A four-state model of the dipole moment μ_y of 3-borylpyrrole, bounded by hand

3-Borylpyrrole, C₄H₆BN, is the planar ring NH–CH–C(BH₂)–CH–CH, numbered 1 to 5 in that order, with B6 on C3. The ring atoms lie on a circle in the yz plane, with z pointing from its centre to N1 and numbers increasing from +z towards +y, and outside bonds are radial (120° angles within substituents). It has N1–C2 = 1.35, C2–C3 = 1.40, C3–C4 = 1.45, C4–C5 = 1.38, C5–N1 = 1.38, C3–B6 = 1.52, N–H = 1.01, C–H = 1.09 and B–H = 1.19 Å. Take the Coulomb Hamiltonian Ĥ of 6 π electrons (36 more are frozen) in 6 orbitals: π₁² π₂² π₃² of Hartree–Fock (RHF) in cc-pVDZ, and the 3 virtual π combinations closest to the STO-3G space. A is the dipole moment μ_y, Σqy over all charges q, about the centre of nuclear charge (in D).

Keep only the RHF determinant Φ and the normalized parts π₃² → π₅² of ĤΦ, π₃ → π₅ of AΦ and π₂ π₃ → π₅ π₆ of ĤΦ. In that order, rounding defines a finite model. With rows separated by semicolons, the energy above Φ's, in 0.01 Eh, is
H = [0, 7, 0, 6; 7, 73, 4, −5; 0, 4, 41, −2; 6, −5, −2, 89],
and A = −0.873 + 0.1B, with
B = [0, 0, 38, 0; 0, 37, 38, 0; 38, 38, 18, 6; 0, 0, 6, −11].
Enclose ⟨B⟩ in the lowest eigenvector ψ of H, whose eigenvalue is E₀. Bounds are rounded outwards.

The bounds on s² and 2sΔ, and the second proof's energy U, are rounded up before they are used. Widths and the percentage come from the printed numbers.

Without its first row and column, H has Gershgorin discs that start at 73 − 4 − 5 = 64, 41 − 4 − 2 = 35 and 89 − 5 − 2 = 82. By interlacing, its second eigenvalue is at least β = 35. The discs of B give −64 ≤ B ≤ 100. A trial vector with mean energy U and variance σ² is within an angle of ψ whose sine s obeys s² ≤ σ²/(σ² + (β − U)²). If B has mean b and variance Δ² in it, splitting ψ along and across it gives b − 2sΔ − s²(b + 64) ≤ ⟨B⟩ ≤ b + 2sΔ + s²(100 − b).

Φ itself has U = b = 0, σ² = 7² + 6² = 85 and Δ² = 38² = 1444. So s² ≤ 85/(85 + 35²) ≈ 0.0649, 2sΔ ≤ 19.4, and ⟨B⟩ lies in [−24, 26].

First-order perturbation theory gives (1, −7/73, 0/41, −6/89), and 20 times that rounds to v = (20, −2, 0, −1). Then v·v = 405, Hv = (−20, −1, −6, 41) and Bv = (0, −74, 678, 11), so U = −439/405 ≈ −1.08395, σ² = 2118/405 − U² ≈ 4.0547, b = 137/405 ≈ 0.338 and Δ² = 465281/405 − b² ≈ 1149. So s² ≤ 4.0547/(4.0547 + 36.084²) ≈ 0.00311, 2sΔ ≤ 3.79, and ⟨B⟩ lies in [−3.7, 4.5].

Correcting each entry but the first by its residual over H_ii − U gives (20, −2 + 3.2/74.1, 6/42.1, −1 − 39.9/90.1), and 5 times that rounds to v = (100, −10, 1, −7). Then v·v = 10150, Hv = (−112, 9, 15, 25) and Bv = (38, −332, 3396, 83), so U = −11450/10150 ≈ −1.1280788, σ² = 13475/10150 − U² ≈ 0.055024, b = 9935/10150 ≈ 0.979 and Δ² = 11651373/10150 − b² ≈ 1147. So s² ≤ 0.055024/(0.055024 + 36.128²) ≈ 4.22×10⁻⁵, 2sΔ ≤ 0.441, and ⟨B⟩ lies in [0.53, 1.43].

A second proof needs no gap. If H + λB − L is positive, its mean in ψ gives λ⟨B⟩ ≥ L − E₀ ≥ L − U, with U = −1.128 from the last v. Each L is just under the lowest eigenvalue of H + λB, found numerically, at the best of 12 round λ of each sign. For λ = 0.005 and L = −1.1263 that matrix is [1.1263, 7, 0.19, 6; 7, 74.3113, 4.19, −5; 0.19, 4.19, 42.2163, −1.97; 6, −5, −1.97, 90.0713]. Eliminating from the last row up, exactly but shown rounded, leaves [0.72662, 7.33307, 0.32123; 7.33307, 74.03374, 4.08064; 0.32123, 4.08064, 42.17321], then [0.72417, 7.30199; 7.30199, 73.6389], and finally 0.72417 − 7.30199²/73.6389 ≈ 0.0001. All pivots are positive, so ⟨B⟩ ≥ (−1.1263 + 1.128)/0.005 = 0.34.

For λ = −0.005 and L = −1.1334 that matrix is [1.1334, 7, −0.19, 6; 7, 73.9484, 3.81, −5; −0.19, 3.81, 42.0434, −2.03; 6, −5, −2.03, 90.1884]. Eliminating from the last row up, exactly but shown rounded, leaves [0.73424, 7.33264, −0.05495; 7.33264, 73.6712, 3.69746; −0.05495, 3.69746, 41.99771], then [0.73416, 7.33747; 7.33747, 73.34568], and finally 0.73416 − 7.33747²/73.34568 ≈ 0.0001. All pivots are positive, so ⟨B⟩ ≤ (−1.1334 + 1.128)/(−0.005) = 1.08.

The second proof's interval is 1.2 times narrower than the first proof's best. Together they put ⟨B⟩ in [0.53, 1.08], and this model's ⟨A⟩ in [−0.82, −0.765] D. Diagonalization (uncertified) gives E₀ = −1.1290, a second eigenvalue of 40.5 against β = 35, and ⟨B⟩ = 0.708, of whose size the width is 78%. With all ¹A′ states of these orbitals, ⟨A⟩ would be −0.98; the bounds cover neither the truncation nor the rounding.